Bazley's projection for a perturbed oscillator on the line

(a) A particle on the line has H = −d²/dx² + V with V = V₀ + P, V₀ = x² and P = 12/(x² + 1) (ħ²/2m = 1). E₀ is its lowest energy among odd states. Bound E₀ from below using only matrix elements of 1/P.
(b) As in (a), with P = 12/(x² + 4).

Bounds are rounded outwards (lower ones down, upper ones up). Gaps and percentages come from the rounded numbers as printed.

(a) Writing ψ = xf(|x|) makes f a radial function in 3 dimensions, with ∇²f = f″ + 2f′/x and weight x². Below, x stands for |x|.

With V₀ alone the levels are eₙ = 4n + 3, so E₀ ≥ 3. As P > 0, Cauchy–Schwarz gives P ≥ Σ|φᵢ⟩(M⁻¹)ᵢⱼ⟨φⱼ| over the first few eigenfunctions, with Mᵢⱼ = (φᵢ, φⱼ/P). This leaves all other levels unmoved. Here 1/P = x²/12 + 1/12. In units of ‖φ₀‖², integrals are averages over e^(−x²), with ⟨xⁿ⁺²⟩/⟨xⁿ⟩ = (n + 3)/2.

Start with φ₀ = e^(−x²/2):
  M₀₀ = ⟨1/12 + x²/12⟩ = 1/12 + 1/8 = 5/24
The lowest level moves to 3 + 24/5 = 39/5, but e₁ = 7 stays put and caps the bound.

Add φ₁ = (1 − 2x²/3)e^(−x²/2), of energy 7 and squared norm 2/3:
  M₀₁ = ⟨1/12 + x²/36 − x⁴/18⟩ = 1/12 + 1/24 − 5/24 = −1/12
  M₁₁ = ⟨1/12 − x²/36 − 2x⁴/27 + x⁶/27⟩ = 1/12 − 1/24 − 5/18 + 35/72 = 1/4
On this span the operator is diag(e) + M⁻¹diag(‖φ‖²) = [[111/13, 16/13], [24/13, 131/13]]. Its characteristic equation 13E² − 242E + 1089 = 0 has no root below 99/13, which is under e₂ = 11 and so bounds E₀.

Add φ₂ = (1 − 4x²/3 + 4x⁴/15)e^(−x²/2), of energy 11 and squared norm 8/15:
  M₀₂ = ⟨1/12 − x²/36 − 4x⁴/45 + x⁶/45⟩ = 1/12 − 1/24 − 1/3 + 7/24 = 0
  M₁₂ = ⟨1/12 − x²/12 − 19x⁴/270 + 11x⁶/135 − 2x⁸/135⟩ = 1/12 − 1/8 − 19/72 + 77/72 − 7/8 = −1/9
  M₂₂ = ⟨1/12 − 5x²/36 − 4x⁴/135 + 2x⁶/15 − 4x⁸/75 + 4x¹⁰/675⟩ = 1/12 − 5/24 − 1/9 + 7/4 − 63/20 + 77/40 = 13/45
On this span the operator is diag(e) + M⁻¹diag(‖φ‖²) = [[3549/407, 624/407, 192/407], [936/407, 4409/407, 480/407], [360/407, 600/407, 5413/407]]. Its characteristic equation 407E³ − 13371E² + 141973E − 485529 = 0 has no root below 7.6196, which is under e₃ = 15 and so bounds E₀.

Upper bound. Take f = (1 + 37x²/32 + 5x⁴/32)φ with φ = e^(−9x²/16), where the prefactor cancels the denominator of P. Averaging over the normalized φ², ⟨xⁿ⁺²⟩/⟨xⁿ⟩ = 4(n + 3)/9, so ⟨x²⟩ = 4/3, ⟨x⁴⟩ = 80/27, ⟨x⁶⟩ = 2240/243, ⟨x⁸⟩ = 8960/243 and ⟨x¹⁰⟩ = 394240/2187. Then
  norm = ⟨25x⁸/1024 + 185x⁶/512 + 1689x⁴/1024 + 37x²/16 + 1⟩ = 875/972 + 6475/1944 + 2815/576 + 37/12 + 1 = 205309/15552
  kinetic = ⟨2025x¹⁰/65536 + 7785x⁸/32768 + 2569x⁶/65536 − 3287x⁴/2048 + 361x²/256⟩ = 9625/1728 + 30275/3456 + 89915/248832 − 16435/3456 + 361/192 = 2940251/248832
  potential = ⟨25x¹⁰/1024 + 185x⁸/512 + 1989x⁶/1024 + 1627x⁴/256 + 67x²/4 + 12⟩ = 9625/2187 + 6475/486 + 7735/432 + 8135/432 + 67/3 + 12 = 1553531/17496
and E₀ ≤ (2940251/248832 + 1553531/17496)/(205309/15552) < 7.62111.

So 7.61960 ≤ E₀ ≤ 7.62111, a gap of 0.033% of the shift that P causes (4.62). Numerically (uncertified) E₀ ≈ 7.620220. On the same scale the lower bounds 3.00000, 7.00000, 7.61538 and 7.61960 miss it by 100%, 13%, 0.10% and 0.013%, and the upper by 0.019%.

(b) With V₀ alone the levels are eₙ = 4n + 3, so E₀ ≥ 3. Here 1/P = x²/12 + 1/3.

Start with φ₀ = e^(−x²/2):
  M₀₀ = ⟨1/3 + x²/12⟩ = 1/3 + 1/8 = 11/24
The lowest level moves to 3 + 24/11 = 57/11, which is under e₁ = 7 and so bounds E₀.

Add φ₁ = (1 − 2x²/3)e^(−x²/2), of energy 7 and squared norm 2/3:
  M₀₁ = ⟨1/3 − 5x²/36 − x⁴/18⟩ = 1/3 − 5/24 − 5/24 = −1/12
  M₁₁ = ⟨1/3 − 13x²/36 + x⁴/27 + x⁶/27⟩ = 1/3 − 13/24 + 5/36 + 35/72 = 5/12
On this span the operator is diag(e) + M⁻¹diag(‖φ‖²) = [[279/53, 16/53], [24/53, 459/53]]. Its characteristic equation 53E² − 738E + 2409 = 0 has no root below 5.2243, which is under e₂ = 11 and so bounds E₀.

Add φ₂ = (1 − 4x²/3 + 4x⁴/15)e^(−x²/2), of energy 11 and squared norm 8/15:
  M₀₂ = ⟨1/3 − 13x²/36 − x⁴/45 + x⁶/45⟩ = 1/3 − 13/24 − 1/12 + 7/24 = 0
  M₁₂ = ⟨1/3 − 7x²/12 + 59x⁴/270 + x⁶/27 − 2x⁸/135⟩ = 1/3 − 7/8 + 59/72 + 35/72 − 7/8 = −1/9
  M₂₂ = ⟨1/3 − 29x²/36 + 74x⁴/135 − 2x⁶/45 − 8x⁸/225 + 4x¹⁰/675⟩ = 1/3 − 29/24 + 37/18 − 7/12 − 21/10 + 77/40 = 19/45
On this span the operator is diag(e) + M⁻¹diag(‖φ‖²) = [[14763/2801, 912/2801, 192/2801], [1368/2801, 24623/2801, 1056/2801], [360/2801, 1320/2801, 34627/2801]]. Its characteristic equation 2801E³ − 74013E² + 615715E − 1596111 = 0 has no root below 5.2257, which is under e₃ = 15 and so bounds E₀.

Upper bound. Take f = (4 + x²)φ with φ = e^(−7x²/12), where the prefactor cancels the denominator of P. Averaging over the normalized φ², ⟨xⁿ⁺²⟩/⟨xⁿ⟩ = 3(n + 3)/7, so ⟨x²⟩ = 9/7, ⟨x⁴⟩ = 135/49 and ⟨x⁶⟩ = 405/49. Then
  norm = ⟨x⁴ + 8x² + 16⟩ = 135/49 + 72/7 + 16 = 1423/49
  kinetic = ⟨49x⁶/36 + 56x⁴/9 + 64x²/9⟩ = 45/4 + 120/7 + 64/7 = 1051/28
  potential = ⟨x⁶ + 8x⁴ + 28x² + 48⟩ = 405/49 + 1080/49 + 36 + 48 = 5601/49
and E₀ ≤ (1051/28 + 5601/49)/(1423/49) = 29761/5692 < 5.22857.

So 5.22570 ≤ E₀ ≤ 5.22857, a gap of 0.13% of the shift that P causes (2.23). Numerically (uncertified) E₀ ≈ 5.225826. On the same scale the lower bounds 3.00000, 5.18181, 5.22430 and 5.22570 miss it by 100%, 2.0%, 0.068% and 0.0057%, and the upper by 0.12%.